Three-index inequalities that P, Q and G leave violated

Example 1: chlorocarbene, in 6-31G

Chlorocarbene (CHCl, SMILES [CH]Cl). Its nuclei are fixed at these points, in Å:
C 0.178 1.133 0
Cl −0.014 −0.494 0
H −0.827 1.606 0
We keep 12 electrons in 18 localized RHF/6-31G orbitals, and freeze 12 core electrons. Filled in Hartree–Fock: 1 = sp(C), 2 = σ(C–Cl), 3 = σ(C–H), 4 = s(Cl), 5 = pz(Cl), 6 = p(Cl). Empty: 7 = pz(C), 8 = σ*(C–Cl), 9 = σ*(C–H). Outer (empty, and beyond the valence shells): 10–13 = s, px, py, pz on C; 14–17 = s, px, py, pz on Cl; 18 = s on H.

H is the Hamiltonian in these orbitals, defined by its integrals rounded to doubles, and E₀ is its lowest singlet energy, in this finite basis and not the continuum. Energies are in millihartree, measured from the Hartree–Fock energy, rounded to −497.73613 hartree. Hartree–Fock means the solution that our iterations reach, which need not be the lowest. Bounds are proved, rounding errors included, and other numbers are only computed. The bounds are rounded outwards, and the windows between them come from the printed numbers. A solve can stop short of its optimum, usually by under 0.1 millihartree, so two solves of the same program can differ slightly.

A lower bound L comes from a semidefinite program that writes H − L as a sum of squares, plus terms that vanish at this electron number and spin. The P, Q and G conditions supply the squares O†O in which O is a sum of terms a_p a_q (P), of terms a†_p a†_q (Q), or of terms a†_p a_q and a constant (G). The T2′ condition supplies (C + u)†(C + u) + (C + v)(C + v)†, whose three-body parts cancel. Here C is a sum of cubic terms a†_p a_q a_r, and u and v are sums of single annihilators. The T1 condition supplies C†C + CC† with C a sum of terms a_p a_q a_r. For a singlet, T1 and T2′ each split by the spin of C, into a doublet and a quartet part. The quartet part of T2′ has no u or v, so it is plain T2. The dual program minimizes the energy over one- and two-electron density matrices that give the vanishing terms a zero mean and no allowed square a negative one. No real state need have these relaxed density matrices. A square's mean is a quadratic form in its coefficients, so each condition says that this form's matrix has no negative eigenvalue. To write it, we normal-order the terms with respect to Hartree–Fock, and count distinct products of spin-orbital operators as orthonormal.

An upper bound comes from a trial state, for which we try two or more choices of orbitals and starting point, suggested by a rough solve with the whole T2′ doublet, and keep the most promising. Apart from the bound, we compute the state's second-order perturbation correction, from a random sample of its terms if there are too many to sum.

A selected-CI trial state of about 1 million determinants in localized orbitals gives E₀ ≤ −139.1, and second-order perturbation theory would lower its energy by 0.06. P, Q and G give E₀ ≥ −181.9, so the window between the bounds is 42.8 wide.

We show by hand that no state has the relaxed density matrices of P, Q and G. Any C that is cubic in creators and annihilators has {C†, C} = C†C + CC† ≥ 0, and this anticommutator is at most a two-electron operator. To find short C that violate it, we take the terms that weigh most in the lowest eigenvectors of the T1 and T2 matrices, up to 900 for each spin and symmetry, and run a beam search over sums of up to four of them. Here are a few, picked for both violation and variety, with their coefficients rounded to integers. Spin orbitals are written as an orbital's number and a spin, n is a†a, and means are in thousandths. Everything is real, so ⟨{B†, A}⟩ = ⟨{A†, B}⟩.

Inequality 1 is of type T1, on 5 = pz(Cl), 7 = pz(C) and 17 = outer pz(Cl).
Let C = a17↑ a7↑ a5↑.
{C†, C} = 1 − n5↑ − n7↑ − n17↑ + n5↑ n7↑ + n5↑ n17↑ + n7↑ n17↑
operator | trial state | relaxed
n5↑ | 979.7 | 971.7
n7↑ | 46.9 | 89.7
n17↑ | 4.0 | 6.6
n5↑ n7↑ | 31.6 | 63.5
n5↑ n17↑ | 0.5 | 0.3
n7↑ n17↑ | 0.2 | 1.2
At the relaxed density matrices:
⟨{C†, C}⟩ = 1000 − 971.7 − 89.7 − 6.6 + 63.5 + 0.3 + 1.2 = −3.0
That is negative, where the trial state gives 1.7. Imposing T1 on this triple of orbitals, with every choice of spins, raises the lower bound by 0.12.

Inequality 2 is of type T1, on 1 = sp(C), 6 = p(Cl) and 15 = outer px(Cl).
Let C = a15↑ a6↑ a1↑.
{C†, C} = 1 − n1↑ − n6↑ − n15↑ + n1↑ n6↑ + n1↑ n15↑ + n6↑ n15↑
operator | trial state | relaxed
n1↑ | 958.4 | 921.3
n6↑ | 992.4 | 980.4
n15↑ | 4.9 | 7.2
n1↑ n6↑ | 951.2 | 904.8
n1↑ n15↑ | 4.6 | 2.2
n6↑ n15↑ | 0.5 | 0.4
At the relaxed density matrices:
⟨{C†, C}⟩ = 1000 − 921.3 − 980.4 − 7.2 + 904.8 + 2.2 + 0.4 = −1.5
That is negative, where the trial state gives 0.6. Imposing T1 on this triple of orbitals, with every choice of spins, raises the lower bound by 0.02.

Inequality 3 is of type T2, on 1 = sp(C), 6 = p(Cl), 7 = pz(C) and 15 = outer px(Cl).
Let A = a†7↓ a15↑ a6↑ and B = a†1↓ a15↑ a7↑.
{A†, A} = n7↓ + n6↑ n15↑ − n6↑ n7↓ − n7↓ n15↑
{B†, B} = n1↓ + n7↑ n15↑ − n1↓ n7↑ − n1↓ n15↑
{A†, B} = −a†6↑ a†1↓ a7↓ a7↑
operator | trial state | relaxed
n7↓ | 46.95 | 89.75
n6↑ n15↑ | 0.52 | 0.38
n6↑ n7↓ | 45.01 | 82.89
n7↓ n15↑ | 0.49 | 5.00
a†6↑ a†1↓ a7↓ a7↑ | 32.49 | 57.42
n1↓ | 958.38 | 921.35
n7↑ n15↑ | 0.37 | 3.31
n1↓ n7↑ | 17.37 | 30.67
n1↓ n15↑ | 4.64 | 3.27
At the relaxed density matrices:
⟨{A†, A}⟩ = 89.75 + 0.38 − 82.89 − 5.00 = 2.24
⟨{B†, B}⟩ = 921.35 + 3.31 − 30.67 − 3.27 = 890.72
⟨{A†, B}⟩ = −57.42
Take C = 15A + B. Then ⟨{C†, C}⟩ = 225·2.24 + 890.72 − 30·57.42 = −327.88.
That is negative, where the trial state gives 405.29. Imposing T2′ on these triples of orbitals, with every choice of spins and any u and v, raises the lower bound by 0.01.

Inequality 4 is of type T1, on 5 = pz(Cl), 6 = p(Cl) and 15 = outer px(Cl).
Let A = a15↑ a6↑ a5↓ and B = a6↑ a5↑ a15↓.
{A†, A} = 1 − n6↑ − n15↑ − n5↓ + n6↑ n15↑ + n5↓ n6↑ + n5↓ n15↑
{B†, B} = 1 − n5↑ − n6↑ − n15↓ + n5↑ n6↑ + n5↑ n15↓ + n6↑ n15↓
{A†, B} = −a†15↑ a†5↓ a15↓ a5↑
operator | trial state | relaxed
n6↑ | 992.42 | 980.35
n15↑ | 4.94 | 7.19
n5↓ | 979.72 | 971.71
n6↑ n15↑ | 0.52 | 0.38
n5↓ n6↑ | 973.25 | 954.83
n5↓ n15↑ | 3.99 | 3.65
a†15↑ a†5↓ a15↓ a5↑ | −0.31 | −1.64
n5↑ | 979.72 | 971.71
n15↓ | 4.94 | 7.19
n5↑ n6↑ | 972.79 | 954.07
n5↑ n15↓ | 3.99 | 3.65
n6↑ n15↓ | 3.17 | 3.30
At the relaxed density matrices:
⟨{A†, A}⟩ = 1000 − 980.35 − 7.19 − 971.71 + 0.38 + 954.83 + 3.65 = −0.39
⟨{B†, B}⟩ = 1000 − 971.71 − 980.35 − 7.19 + 954.07 + 3.65 + 3.30 = 1.77
⟨{A†, B}⟩ = 1.64
Take C = 2A − B. Then ⟨{C†, C}⟩ = −4·0.39 + 1.77 − 4·1.64 = −6.35.
That is negative, where the trial state gives 4.35. Imposing T1 on these triples of orbitals, with every choice of spins, raises the lower bound by 0.02.

Inequality 5 is of type T2, on 1 = sp(C), 5 = pz(Cl), 6 = p(Cl), 7 = pz(C), 15 = outer px(Cl) and 17 = outer pz(Cl).
Let A = a†6↑ a7↑ a5↑, B = a†15↑ a17↑ a7↑ and D = a†1↑ a7↑ a5↑.
{A†, A} = n6↑ − n5↑ n6↑ + n5↑ n7↑ − n6↑ n7↑
{B†, B} = n15↑ − n7↑ n15↑ + n7↑ n17↑ − n15↑ n17↑
{D†, D} = n1↑ − n1↑ n5↑ − n1↑ n7↑ + n5↑ n7↑
{A†, B} = −a†5↑ a†15↑ a17↑ a6↑
{A†, D} = a†1↑ a6↑ − n5↑ a†1↑ a6↑ − n7↑ a†1↑ a6↑
{B†, D} = −a†1↑ a†17↑ a15↑ a5↑
operator | trial state | relaxed
n6↑ | 992.4 | 980.4
n5↑ n6↑ | 972.8 | 954.1
n5↑ n7↑ | 31.6 | 63.5
n6↑ n7↑ | 45.1 | 80.3
a†5↑ a†15↑ a17↑ a6↑ | −3.3 | −5.2
a†1↑ a6↑ | 7.4 | 22.4
n5↑ a†1↑ a6↑ | 7.3 | 23.8
n7↑ a†1↑ a6↑ | 5.9 | 18.3
n15↑ | 4.9 | 7.2
n7↑ n15↑ | 0.4 | 3.3
n7↑ n17↑ | 0.2 | 1.2
n15↑ n17↑ | 0.3 | 0.5
a†1↑ a†17↑ a15↑ a5↑ | 0.2 | 0.2
n1↑ | 958.4 | 921.3
n1↑ n5↑ | 939.3 | 903.8
n1↑ n7↑ | 17.3 | 29.4
At the relaxed density matrices:
⟨{A†, A}⟩ = 980.4 − 954.1 + 63.5 − 80.3 = 9.5
⟨{B†, B}⟩ = 7.2 − 3.3 + 1.2 − 0.5 = 4.6
⟨{D†, D}⟩ = 921.3 − 903.8 − 29.4 + 63.5 = 51.6
⟨{A†, B}⟩ = 5.2
⟨{A†, D}⟩ = 22.4 − 23.8 − 18.3 = −19.7
⟨{B†, D}⟩ = −0.2
Take C = 3A − 2B + D. Then ⟨{C†, C}⟩ = 9·9.5 + 4·4.6 + 51.6 − 12·5.2 − 6·19.7 + 4·0.2 = −24.3.
That is negative, where the trial state gives 32.3. Imposing T2′ on these triples of orbitals, with every choice of spins and any u and v, raises the lower bound by 0.09.

Inequality 6 is of type T2, on 1 = sp(C), 3 = σ(C–H), 8 = σ*(C–Cl) and 9 = σ*(C–H).
Let A = a†1↓ a9↑ a3↑, B = a†1↓ a9↑ a1↑ and D = a†8↓ a3↑ a1↑.
{A†, A} = n1↓ + n3↑ n9↑ − n1↓ n3↑ − n1↓ n9↑
{B†, B} = n1↓ + n1↑ n9↑ − n1↑ n1↓ − n1↓ n9↑
{D†, D} = n8↓ + n1↑ n3↑ − n1↑ n8↓ − n3↑ n8↓
{A†, B} = n9↑ a†3↑ a1↑ − n1↓ a†3↑ a1↑
{A†, D} = a†9↑ a†8↓ a1↓ a1↑
{B†, D} = −a†9↑ a†8↓ a1↓ a3↑
operator | trial state | relaxed
n1↓ | 958.38 | 921.35
n3↑ n9↑ | 2.87 | 2.38
n1↓ n3↑ | 945.73 | 909.68
n1↓ n9↑ | 10.77 | 11.67
n9↑ a†3↑ a1↑ | 2.62 | 2.57
n1↓ a†3↑ a1↑ | 2.10 | 11.42
a†9↑ a†8↓ a1↓ a1↑ | 21.44 | 45.48
n1↑ n9↑ | 10.65 | 9.98
n1↑ n1↓ | 950.82 | 893.75
a†9↑ a†8↓ a1↓ a3↑ | 1.30 | 7.06
n8↓ | 18.79 | 24.63
n1↑ n3↑ | 944.66 | 907.66
n1↑ n8↓ | 15.27 | 11.29
n3↑ n8↓ | 17.62 | 15.50
At the relaxed density matrices:
⟨{A†, A}⟩ = 921.35 + 2.38 − 909.68 − 11.67 = 2.38
⟨{B†, B}⟩ = 921.35 + 9.98 − 893.75 − 11.67 = 25.91
⟨{D†, D}⟩ = 24.63 + 907.66 − 11.29 − 15.50 = 905.50
⟨{A†, B}⟩ = 2.57 − 11.42 = −8.85
⟨{A†, D}⟩ = 45.48
⟨{B†, D}⟩ = −7.06
Take C = 15A + 5B − D. Then ⟨{C†, C}⟩ = 225·2.38 + 25·25.91 + 905.50 − 150·8.85 − 30·45.48 + 10·7.06 = −532.55.
That is negative, where the trial state gives 1633.11. Imposing T2′ on these triples of orbitals, with every choice of spins and any u and v, raises the lower bound by 0.08.

Inequality 7 is of type T1, on 5 = pz(Cl), 7 = pz(C), 13 = outer pz(C) and 17 = outer pz(Cl).
Let A = a17↑ a7↑ a5↓, B = a17↑ a5↑ a7↓, D = a7↑ a5↑ a17↓ and F = a7↑ a5↑ a13↓.
{A†, A} = 1 − n7↑ − n17↑ − n5↓ + n7↑ n17↑ + n5↓ n7↑ + n5↓ n17↑
{B†, B} = 1 − n5↑ − n17↑ − n7↓ + n5↑ n17↑ + n5↑ n7↓ + n7↓ n17↑
{D†, D} = 1 − n5↑ − n7↑ − n17↓ + n5↑ n7↑ + n5↑ n17↓ + n7↑ n17↓
{F†, F} = 1 − n5↑ − n7↑ − n13↓ + n5↑ n7↑ + n5↑ n13↓ + n7↑ n13↓
{A†, B} = a†7↑ a†5↓ a7↓ a5↑
{A†, D} = −a†17↑ a†5↓ a17↓ a5↑
{A†, F} = −a†17↑ a†5↓ a13↓ a5↑
{B†, D} = a†17↑ a†7↓ a17↓ a7↑
{B†, F} = a†17↑ a†7↓ a13↓ a7↑
{D†, F} = −a†17↓ a13↓ + n5↑ a†17↓ a13↓ + n7↑ a†17↓ a13↓
operator | trial state | relaxed
n7↑ | 46.9 | 89.7
n17↑ | 4.0 | 6.6
n5↓ | 979.7 | 971.7
n7↑ n17↑ | 0.2 | 1.2
n5↓ n7↑ | 41.9 | 76.8
n5↓ n17↑ | 2.5 | 2.1
a†7↑ a†5↓ a7↓ a5↑ | 10.3 | 13.3
a†17↑ a†5↓ a17↓ a5↑ | 1.9 | 1.8
a†17↑ a†5↓ a13↓ a5↑ | 0.4 | 0.4
n5↑ | 979.7 | 971.7
n7↓ | 46.9 | 89.7
n5↑ n17↑ | 0.5 | 0.3
n5↑ n7↓ | 41.9 | 76.8
n7↓ n17↑ | 0.7 | 3.4
a†17↑ a†7↓ a17↓ a7↑ | 0.6 | 2.2
a†17↑ a†7↓ a13↓ a7↑ | 0.2 | 0.4
n17↓ | 4.0 | 6.6
n5↑ n7↑ | 31.6 | 63.5
n5↑ n17↓ | 2.5 | 2.1
n7↑ n17↓ | 0.7 | 3.4
a†17↓ a13↓ | 0.8 | 1.1
n5↑ a†17↓ a13↓ | 0.5 | 0.3
n7↑ a†17↓ a13↓ | 0.2 | 0.6
n13↓ | 0.9 | 2.4
n5↑ n13↓ | 0.8 | 1.0
n7↑ n13↓ | 0.4 | 1.2
At the relaxed density matrices:
⟨{A†, A}⟩ = 1000 − 89.7 − 6.6 − 971.7 + 1.2 + 76.8 + 2.1 = 12.1
⟨{B†, B}⟩ = 1000 − 971.7 − 6.6 − 89.7 + 0.3 + 76.8 + 3.4 = 12.5
⟨{D†, D}⟩ = 1000 − 971.7 − 89.7 − 6.6 + 63.5 + 2.1 + 3.4 = 1.0
⟨{F†, F}⟩ = 1000 − 971.7 − 89.7 − 2.4 + 63.5 + 1.0 + 1.2 = 1.9
⟨{A†, B}⟩ = 13.3
⟨{A†, D}⟩ = −1.8
⟨{A†, F}⟩ = −0.4
⟨{B†, D}⟩ = 2.2
⟨{B†, F}⟩ = 0.4
⟨{D†, F}⟩ = −1.1 + 0.3 + 0.6 = −0.2
Take C = 3A − 3B + 3D + F. Then ⟨{C†, C}⟩ = 9·12.1 + 9·12.5 + 9·1.0 + 1.9 − 18·13.3 − 18·1.8 − 6·0.4 − 18·2.2 − 6·0.4 − 6·0.2 = −85.1.
That is negative, where the trial state gives 47.0. Imposing T1 on these triples of orbitals, with every choice of spins, raises the lower bound by 0.16.

Now we try longer operators. For each condition below we find the lowest eigenvector of its whole matrix at the relaxed density matrices of P, Q and G. We rank its cubic terms by their squared coefficient times their diagonal element's height above that eigenvalue. We take the highest, with every choice of spins on the same orbitals, and impose the condition on those alone, with any u and v for T2′. The eigenvalues are those of that smaller matrix, in thousandths. A negative eigenvalue is a violation, and any above −0.05 is shown as 0.

T1 doublet:
cubic terms | lowest eigenvalue | fifth | E₀ ≥ | gain
16 | −0.1 | 0 | −181.9 | 0.0
41 | −7.2 | 0 | −181.6 | 0.3
144 | −11.2 | −1.6 | −180.8 | 1.1
404 | −12.3 | −5.1 | −178.5 | 3.4
1938 (all) | −12.5 | −8.2 | −166.2 | 15.7

T1 quartet:
cubic terms | lowest eigenvalue | fifth | E₀ ≥ | gain
10 | −4.0 | 0 | −181.7 | 0.2
30 | −5.7 | 0 | −181.2 | 0.7
100 | −6.5 | −0.6 | −180.8 | 1.1
816 (all) | −6.6 | −3.9 | −177.6 | 4.3

T2′ doublet:
cubic terms | lowest eigenvalue | fifth | E₀ ≥ | gain
15 | −1.9 | 0 | −181.8 | 0.1
46 | −12.6 | 0 | −179.8 | 2.1
162 | −22.5 | −4.1 | −175.1 | 6.8
424 | −27.9 | −8.3 | −167.8 | 14.1
1359 | −30.5 | −15.2 | −153.2 | 28.7
5832 (all) | −30.9 | −20.2 | −140.5 | 41.4

Example 2: chlorocarbene with its C–H bond stretched to 2.00 Å, in 6-311G

The definitions and methods carry over from above, with every symbol now referring to this example.

Chlorocarbene (CHCl, SMILES [CH]Cl), with its C–H bond stretched from 1.11 to 2.00 Å. Its nuclei are fixed at these points, in Å:
C 0.211 1.117 0
Cl 0.019 −0.51 0
H −1.599 1.968 0
We keep 12 electrons in 31 localized RHF/6-311G orbitals, and freeze 12 core electrons. Filled in Hartree–Fock: 1 = s(C), 2 = σ(C–Cl), 3 = σ(C–H), 4 = s(Cl), 5 = pz(Cl), 6 = p(Cl). Empty: 7 = pz(C), 8 = σ*(C–Cl), 9 = σ*(C–H). Outer (empty, and beyond the valence shells): 10–17 = s, s′, px, py, pz, px′, py′, pz′ on C; 18–29 = s, s′, s′′, px, py, pz, px′, py′, pz′, px′′, py′′, pz′′ on Cl; 30–31 = s, s′ on H.

Energies are in millihartree, measured from the Hartree–Fock energy, rounded to −497.64506 hartree.

A selected-CI trial state of about 1.7 million determinants in natural orbitals gives E₀ ≤ −202.9, and second-order perturbation theory would lower its energy by 0.28. P, Q and G give E₀ ≥ −254.8, so the window between the bounds is 51.9 wide.

Inequality 1 is of type T1, on 5 = pz(Cl), 7 = pz(C) and 23 = outer pz(Cl).
Let C = a23↑ a7↑ a5↑.
{C†, C} = 1 − n5↑ − n7↑ − n23↑ + n5↑ n7↑ + n5↑ n23↑ + n7↑ n23↑
operator | trial state | relaxed
n5↑ | 978.2 | 970.0
n7↑ | 38.1 | 104.7
n23↑ | 3.5 | 6.6
n5↑ n7↑ | 21.5 | 76.0
n5↑ n23↑ | 0.4 | 0.3
n7↑ n23↑ | 0.1 | 0.6
At the relaxed density matrices:
⟨{C†, C}⟩ = 1000 − 970.0 − 104.7 − 6.6 + 76.0 + 0.3 + 0.6 = −4.4
That is negative, where the trial state gives 2.2. Imposing T1 on this triple of orbitals, with every choice of spins, raises the lower bound by 0.32.

Inequality 2 is of type T1, on 5 = pz(Cl), 7 = pz(C) and 23 = outer pz(Cl).
Let A = a23↑ a7↑ a5↓ and B = a23↑ a5↑ a7↓.
{A†, A} = 1 − n7↑ − n23↑ − n5↓ + n7↑ n23↑ + n5↓ n7↑ + n5↓ n23↑
{B†, B} = 1 − n5↑ − n23↑ − n7↓ + n5↑ n23↑ + n5↑ n7↓ + n7↓ n23↑
{A†, B} = a†7↑ a†5↓ a7↓ a5↑
operator | trial state | relaxed
n7↑ | 38.1 | 104.7
n23↑ | 3.5 | 6.6
n5↓ | 978.2 | 970.0
n7↑ n23↑ | 0.1 | 0.6
n5↓ n7↑ | 32.6 | 90.7
n5↓ n23↑ | 2.2 | 2.3
a†7↑ a†5↓ a7↓ a5↑ | 11.1 | 14.8
n5↑ | 978.2 | 970.0
n7↓ | 38.1 | 104.7
n5↑ n23↑ | 0.4 | 0.3
n5↑ n7↓ | 32.6 | 90.7
n7↓ n23↑ | 0.6 | 2.7
At the relaxed density matrices:
⟨{A†, A}⟩ = 1000 − 104.7 − 6.6 − 970.0 + 0.6 + 90.7 + 2.3 = 12.3
⟨{B†, B}⟩ = 1000 − 970.0 − 6.6 − 104.7 + 0.3 + 90.7 + 2.7 = 12.4
⟨{A†, B}⟩ = 14.8
Take C = A − B. Then ⟨{C†, C}⟩ = 12.3 + 12.4 − 2·14.8 = −4.9.
That is negative, where the trial state gives 6.7. Imposing T1 on these triples of orbitals, with every choice of spins, raises the lower bound by 0.32.

Inequality 3 is of type T2, on 5 = pz(Cl), 6 = p(Cl), 7 = pz(C), 21 = outer px(Cl) and 23 = outer pz(Cl).
Let A = a†21↓ a23↑ a7↑ and B = a†6↓ a7↑ a5↑.
{A†, A} = n21↓ + n7↑ n23↑ − n7↑ n21↓ − n21↓ n23↑
{B†, B} = n6↓ + n5↑ n7↑ − n5↑ n6↓ − n6↓ n7↑
{A†, B} = a†23↑ a†6↓ a21↓ a5↑
operator | trial state | relaxed
n21↓ | 4.23 | 7.14
n7↑ n23↑ | 0.10 | 0.61
n7↑ n21↓ | 0.39 | 4.61
n21↓ n23↑ | 0.46 | 1.19
a†23↑ a†6↓ a21↓ a5↑ | 2.26 | 3.34
n6↓ | 987.02 | 968.81
n5↑ n7↑ | 21.53 | 75.96
n5↑ n6↓ | 966.79 | 943.50
n6↓ n7↑ | 36.80 | 98.93
At the relaxed density matrices:
⟨{A†, A}⟩ = 7.14 + 0.61 − 4.61 − 1.19 = 1.95
⟨{B†, B}⟩ = 968.81 + 75.96 − 943.50 − 98.93 = 2.34
⟨{A†, B}⟩ = 3.34
Take C = A − B. Then ⟨{C†, C}⟩ = 1.95 + 2.34 − 2·3.34 = −2.39.
That is negative, where the trial state gives 3.92. Imposing T2′ on these triples of orbitals, with every choice of spins and any u and v, raises the lower bound by 0.01.

Inequality 4 is of type T1, on 1 = s(C), 3 = σ(C–H), 6 = p(Cl), 8 = σ*(C–Cl) and 9 = σ*(C–H).
Let A = a9↑ a3↑ a1↑, B = a9↑ a6↑ a3↑ and D = a8↑ a6↑ a3↑.
{A†, A} = 1 − n1↑ − n3↑ − n9↑ + n1↑ n3↑ + n1↑ n9↑ + n3↑ n9↑
{B†, B} = 1 − n3↑ − n6↑ − n9↑ + n3↑ n6↑ + n3↑ n9↑ + n6↑ n9↑
{D†, D} = 1 − n3↑ − n6↑ − n8↑ + n3↑ n6↑ + n3↑ n8↑ + n6↑ n8↑
{A†, B} = a†1↑ a6↑ − n3↑ a†1↑ a6↑ − n9↑ a†1↑ a6↑
{A†, D} = −a†1↑ a†9↑ a8↑ a6↑
{B†, D} = −a†9↑ a8↑ + n3↑ a†9↑ a8↑ + n6↑ a†9↑ a8↑
operator | trial state | relaxed
n1↑ | 958.39 | 926.77
n3↑ | 879.65 | 844.17
n9↑ | 130.35 | 136.04
n1↑ n3↑ | 842.63 | 791.03
n1↑ n9↑ | 117.26 | 103.33
n3↑ n9↑ | 16.57 | 15.18
a†1↑ a6↑ | 7.75 | 19.85
n3↑ a†1↑ a6↑ | 7.40 | 19.95
n9↑ a†1↑ a6↑ | 5.50 | 7.39
a†1↑ a†9↑ a8↑ a6↑ | −2.13 | −3.84
n6↑ | 987.02 | 968.81
n3↑ n6↑ | 867.51 | 820.22
n6↑ n9↑ | 122.46 | 119.74
a†9↑ a8↑ | 3.54 | 4.63
n3↑ a†9↑ a8↑ | 0.14 | 0.50
n6↑ a†9↑ a8↑ | 3.46 | 4.64
n8↑ | 21.10 | 29.36
n3↑ n8↑ | 17.59 | 19.89
n6↑ n8↑ | 19.84 | 24.38
At the relaxed density matrices:
⟨{A†, A}⟩ = 1000 − 926.77 − 844.17 − 136.04 + 791.03 + 103.33 + 15.18 = 2.56
⟨{B†, B}⟩ = 1000 − 844.17 − 968.81 − 136.04 + 820.22 + 15.18 + 119.74 = 6.12
⟨{D†, D}⟩ = 1000 − 844.17 − 968.81 − 29.36 + 820.22 + 19.89 + 24.38 = 22.15
⟨{A†, B}⟩ = 19.85 − 19.95 − 7.39 = −7.49
⟨{A†, D}⟩ = 3.84
⟨{B†, D}⟩ = −4.63 + 0.50 + 4.64 = 0.51
Take C = 4A + 3B − D. Then ⟨{C†, C}⟩ = 16·2.56 + 9·6.12 + 22.15 − 24·7.49 − 8·3.84 − 6·0.51 = −95.35.
That is negative, where the trial state gives 90.97. Imposing T1 on these triples of orbitals, with every choice of spins, raises the lower bound by 0.12.

Inequality 5 is of type T1, on 1 = s(C), 3 = σ(C–H), 6 = p(Cl), 7 = pz(C) and 9 = σ*(C–H).
Let A = a3↑ a1↑ a9↓, B = a6↑ a1↑ a9↓ and D = a7↑ a3↑ a7↓.
{A†, A} = 1 − n1↑ − n3↑ − n9↓ + n1↑ n3↑ + n1↑ n9↓ + n3↑ n9↓
{B†, B} = 1 − n1↑ − n6↑ − n9↓ + n1↑ n6↑ + n1↑ n9↓ + n6↑ n9↓
{D†, D} = 1 − n3↑ − n7↑ − n7↓ + n3↑ n7↑ + n3↑ n7↓ + n7↑ n7↓
{A†, B} = −a†3↑ a6↑ + n1↑ a†3↑ a6↑ + n9↓ a†3↑ a6↑
{A†, D} = −a†1↑ a†9↓ a7↓ a7↑
{B†, D} = 0
operator | trial state | relaxed
n1↑ | 958.39 | 926.77
n3↑ | 879.65 | 844.17
n9↓ | 130.35 | 136.04
n1↑ n3↑ | 842.63 | 791.03
n1↑ n9↓ | 118.25 | 104.12
n3↑ n9↓ | 19.41 | 17.10
a†3↑ a6↑ | −20.53 | −41.62
n1↑ a†3↑ a6↑ | −19.99 | −42.68
n9↓ a†3↑ a6↑ | −21.12 | −22.40
a†1↑ a†9↓ a7↓ a7↑ | −6.50 | −18.03
n6↑ | 987.02 | 968.81
n1↑ n6↑ | 946.10 | 903.42
n6↑ n9↓ | 124.59 | 124.42
n7↑ | 38.10 | 104.67
n7↓ | 38.10 | 104.67
n3↑ n7↑ | 33.20 | 58.05
n3↑ n7↓ | 33.05 | 84.94
n7↑ n7↓ | 24.84 | 42.15
At the relaxed density matrices:
⟨{A†, A}⟩ = 1000 − 926.77 − 844.17 − 136.04 + 791.03 + 104.12 + 17.10 = 5.27
⟨{B†, B}⟩ = 1000 − 926.77 − 968.81 − 136.04 + 903.42 + 104.12 + 124.42 = 100.34
⟨{D†, D}⟩ = 1000 − 844.17 − 104.67 − 104.67 + 58.05 + 84.94 + 42.15 = 131.63
⟨{A†, B}⟩ = 41.62 − 42.68 − 22.40 = −23.46
⟨{A†, D}⟩ = 18.03
Take C = 8A + 2B − D. Then ⟨{C†, C}⟩ = 64·5.27 + 4·100.34 + 131.63 − 32·23.46 − 16·18.03 = −168.93.
That is negative, where the trial state gives 587.00. Imposing T1 on these triples of orbitals, with every choice of spins, raises the lower bound by 0.08.

Inequality 6 is of type T1, on 4 = s(Cl), 5 = pz(Cl), 7 = pz(C), 18 = outer s(Cl), 22 = outer py(Cl) and 23 = outer pz(Cl).
Let A = a18↑ a7↑ a5↑, B = a23↑ a7↑ a4↑ and D = a22↑ a7↑ a5↑.
{A†, A} = 1 − n5↑ − n7↑ − n18↑ + n5↑ n7↑ + n5↑ n18↑ + n7↑ n18↑
{B†, B} = 1 − n4↑ − n7↑ − n23↑ + n4↑ n7↑ + n4↑ n23↑ + n7↑ n23↑
{D†, D} = 1 − n5↑ − n7↑ − n22↑ + n5↑ n7↑ + n5↑ n22↑ + n7↑ n22↑
{A†, B} = a†5↑ a†18↑ a23↑ a4↑
{A†, D} = −a†18↑ a22↑ + n5↑ a†18↑ a22↑ + n7↑ a†18↑ a22↑
{B†, D} = a†4↑ a†23↑ a22↑ a5↑
operator | trial state | relaxed
n5↑ | 978.2 | 970.0
n7↑ | 38.1 | 104.7
n18↑ | 2.8 | 5.3
n5↑ n7↑ | 21.5 | 76.0
n5↑ n18↑ | 2.3 | 2.7
n7↑ n18↑ | 0.2 | 1.6
a†5↑ a†18↑ a23↑ a4↑ | 2.0 | 3.0
a†18↑ a22↑ | 1.0 | 1.5
n5↑ a†18↑ a22↑ | 0.9 | 1.5
n7↑ a†18↑ a22↑ | 0.1 | 0.2
n4↑ | 993.6 | 990.1
n23↑ | 3.5 | 6.6
n4↑ n7↑ | 37.1 | 100.2
n4↑ n23↑ | 3.1 | 4.6
n7↑ n23↑ | 0.1 | 0.6
a†4↑ a†23↑ a22↑ a5↑ | 1.2 | 2.3
n22↑ | 1.9 | 4.4
n5↑ n22↑ | 1.7 | 2.7
n7↑ n22↑ | 0.1 | 1.1
At the relaxed density matrices:
⟨{A†, A}⟩ = 1000 − 970.0 − 104.7 − 5.3 + 76.0 + 2.7 + 1.6 = 0.3
⟨{B†, B}⟩ = 1000 − 990.1 − 104.7 − 6.6 + 100.2 + 4.6 + 0.6 = 4.0
⟨{D†, D}⟩ = 1000 − 970.0 − 104.7 − 4.4 + 76.0 + 2.7 + 1.1 = 0.7
⟨{A†, B}⟩ = 3.0
⟨{A†, D}⟩ = −1.5 + 1.5 + 0.2 = 0.2
⟨{B†, D}⟩ = 2.3
Take C = A − B + D. Then ⟨{C†, C}⟩ = 0.3 + 4.0 + 0.7 − 2·3.0 + 2·0.2 − 2·2.3 = −5.2.
That is negative, where the trial state gives 8.7. Imposing T1 on these triples of orbitals, with every choice of spins, raises the lower bound by 0.12.

Now we try longer operators.

T1 doublet:
cubic terms | lowest eigenvalue | fifth | E₀ ≥ | gain
12 | −10.3 | 0 | −254.5 | 0.3
41 | −15.8 | 0 | −254.2 | 0.6
133 | −18.8 | −2.5 | −253.5 | 1.3
401 | −20.3 | −6.1 | −251.8 | 3.0
1311 | −20.6 | −7.9 | −247.9 | 6.9
9920 (all) | −20.7 | −11.7 | −238.9 | 15.9

T1 quartet:
cubic terms | lowest eigenvalue | fifth | E₀ ≥ | gain
10 | −5.1 | 0 | −254.6 | 0.2
30 | −6.6 | 0 | −254.5 | 0.3
100 | −7.3 | 0 | −254.1 | 0.7
300 | −7.6 | −2.9 | −253.4 | 1.4
1000 | −7.7 | −3.7 | −252.1 | 2.7
4495 (all) | −7.7 | −5.4 | −250.6 | 4.2

T2 quartet:
cubic terms | lowest eigenvalue | fifth | E₀ ≥ | gain
10 | −13.3 | 0 | −253.9 | 0.9
30 | −18.5 | 0 | −253.2 | 1.6
100 | −20.9 | −1.8 | −252.2 | 2.6
300 | −22.1 | −4.2 | −250.8 | 4.0
1000 | −22.5 | −7.4 | −245.8 | 9.0
3000 | −22.6 | −8.8 | −240.4 | 14.4
14415 (all) | −22.6 | −11.9 | −235.4 | 19.4

T2′ doublet:
cubic terms | lowest eigenvalue | fifth | E₀ ≥ | gain
14 | −4.0 | 0 | −254.7 | 0.1
43 | −14.0 | 0 | −253.6 | 1.2
140 | −26.9 | −5.9 | −249.2 | 5.6
438 | −35.6 | −13.5 | −242.0 | 12.8
1413 | −39.6 | −20.2 | −229.7 | 25.1
3982 | −40.6 | −22.6 | −217.1 | 37.7
29791 (all) | −40.8 | −25.7 | −205.7 | 49.1